Ground-state bootstrap of two coupled Kerr oscillators and one linear mode with two-photon driving

Bosonic modes a, b and c have, with no cut-off on the number of quanta,
  H = a†²a² − a†a + 0.25(a†² + a²) + 0.5b†²b² + 2b†b + c†c − (a†²b + b†a²) − 0.25(b†c† + bc).
Bound its lowest eigenvalue E₀ on both sides.

Bounds, including derived ones, are rounded outwards (lower ones down, upper ones up). Widths and growth factors come from the printed numbers.

Means are taken in a ground state, averaged over a → −a and complex conjugation, so they are real. The equations of motion are
  [a, H] = 2a†a² − 2a†b + 0.5a† − a
  [b, H] = b†b² − a² + 2b − 0.25c†
  [c, H] = −0.25b† + c
Stationarity, ⟨[O, H]⟩ = 0, gives
  O = b: ⟨b†b²⟩ − ⟨a²⟩ + 2⟨b⟩ − 0.25⟨c⟩ = 0
  O = c: −0.25⟨b⟩ + ⟨c⟩ = 0
  O = a²: 4⟨a†a³⟩ − 4⟨a†ab⟩ + ⟨a†a⟩ − 2⟨b⟩ + 0.5 = 0
  O = b²: 2⟨b†b³⟩ − 2⟨a²b⟩ + 5⟨b²⟩ − 0.5⟨c†b⟩ = 0
  O = c²: −0.5⟨c†b⟩ + 2⟨c²⟩ = 0
No operator lowers the ground energy, so ⟨O†[H, O]⟩ ≥ 0:
  O = a: −2⟨a†²a²⟩ + 2⟨b†a²⟩ − 0.5⟨a²⟩ + ⟨a†a⟩ ≥ 0
  O = a†: 2⟨a†²a²⟩ − 2⟨b†a²⟩ + 0.5⟨a²⟩ + 3⟨a†a⟩ − 1 ≥ 0
  O = b: −⟨b†²b²⟩ + ⟨b†a²⟩ − 2⟨b†b⟩ + 0.25⟨bc⟩ ≥ 0
  O = b†: ⟨b†²b²⟩ − ⟨b†a²⟩ + 4⟨b†b⟩ − 0.25⟨bc⟩ + 2 ≥ 0
  O = a†a: 4⟨b†a²⟩ − ⟨a²⟩ ≥ 0
  O = a†b: 2⟨a†²b†a²b⟩ − ⟨a†b†²ab²⟩ + ⟨a†b†a³⟩ − 2⟨b†²a²b⟩ + 0.5⟨b†a²b⟩ + ⟨a†b†ab⟩ + 0.25⟨a†abc⟩ − ⟨b†²b²⟩ + ⟨b†a²⟩ − 3⟨b†b⟩ + 0.25⟨bc⟩ ≥ 0

For a short certificate, H equals −1.77 + v†Gv, where the positive pivots of G's Gaussian elimination show that it is a sum of squares:
  v = (b², a², c, a†a, c†, b, b†, 1), G = [0.5, 0, 0, 0, 0, 0, 0, −0.085; 0, 0.663, 0, 0, 0, −1, 0, 0.25; 0, 0, 0.9822, 0, 0, 0.016, −0.171, 0.056; 0, 0, 0, 0.337, 0, 0, 0, −0.6685; 0, 0, 0, 0, 0.0178, −0.079, −0.016, −0.056; 0, −1, 0.016, 0, −0.079, 1.949, 0.085, −0.056; 0, 0, −0.171, 0, −0.016, 0.085, 0.051, 0.056; −0.085, 0.25, 0.056, −0.6685, −0.056, −0.056, 0.056, 1.7012], pivots ≈ 0.50, 0.66, 0.98, 0.34, 0.018, 0.090, 0.0037, 0.029
So E₀ ≥ −1.77.

By themselves, squares O†O with O above weight 2 add nothing, since their leading terms can't cancel. They count in the rows that impose both ⟨O†O⟩ ≥ 0 and ⟨O†[H, O]⟩ ≥ 0. The weights are 1 for a and b and 2 for c. The table has the least and greatest ⟨H⟩ that the constraints allow, for all O up to a weight, from exactly checked semidefinite duals. The width between them is relative to 0.286, the best upper bound's gain over the best coherent state, whose energy is about −1.061.

constraints | free moments | lower | upper | width | seconds
squares only | 32 | −1.475 | none | — | 0.04
both, weight 2 | 42 | −1.469 | −0.308 | 4.1 | 0.1
both, weight 3 | 144 | −1.380 | −1.087 | 1.0 | 4
both, weight 4 | 359 | −1.3467661 | −1.3448 | 0.0069 | 49

A trial state with 18 oscillator states a mode gives E₀ ≤ −1.3467642. With constraints left out at weight 3, each bound's distance from the opposite end of the best interval, [−1.3467661, −1.3467642], grows by the factor in brackets:

restriction | lower | upper
O above weight 2 only annihilates | −1.452 (×3.2) | −0.425 (×3.5)
O above weight 2 has at most one creation operator | −1.414 (×2.0) | −0.819 (×2.0)
no O above weight 2 mixes modes | −1.436 (×2.7) | −0.687 (×2.5)
⟨O†[H, O]⟩ ≥ 0 only to weight 2, stationarity kept | −1.381 (×1.0) | −0.898 (×1.7)
⟨O†O⟩ only to weight 2 | −1.453 (×3.2) | −0.668 (×2.6)

With ⟨H⟩ at most the trial state's energy, the constraints bound other means, beside uncertified values.

mean of | certified at weight 3 | an optimum with squares only
a†a | [1.36, 1.53] | 1.69
b†b | [0.242, 0.318] | 0.38
c†c | [0.0288, 0.0374] | 0.046
a†²a² | [1.06, 1.48] | 1.58
a†² + a² | [−2.25, −1.90] | −2.11
a†b†ab | [0.311, 0.398] | 0.57

The best coherent state, rounded to a = 1.2i, b = −0.6 and c = −0.1, gives E₀ ≤ −1.049. On the Fock states |1, 0, 0⟩, |1, 1, 0⟩, |1, 1, 1⟩, |3, 0, 0⟩, |3, 1, 0⟩,
  H = [−1, 0, −0.25, 0.25√6, 0; 0, 1, 0, −√6, 0.25√6; −0.25, 0, 2, 0, 0; 0.25√6, −√6, 0, 3, 0; 0, 0.25√6, 0, 0, 5],
and the vector (1, −0.44, 0.08, −0.4, 0.04) gives E₀ ≤ −1.262. The ratio ⟨a†²a²⟩/⟨a†a⟩² is in [0.45, 0.81], so the number distribution is narrower than Poisson's.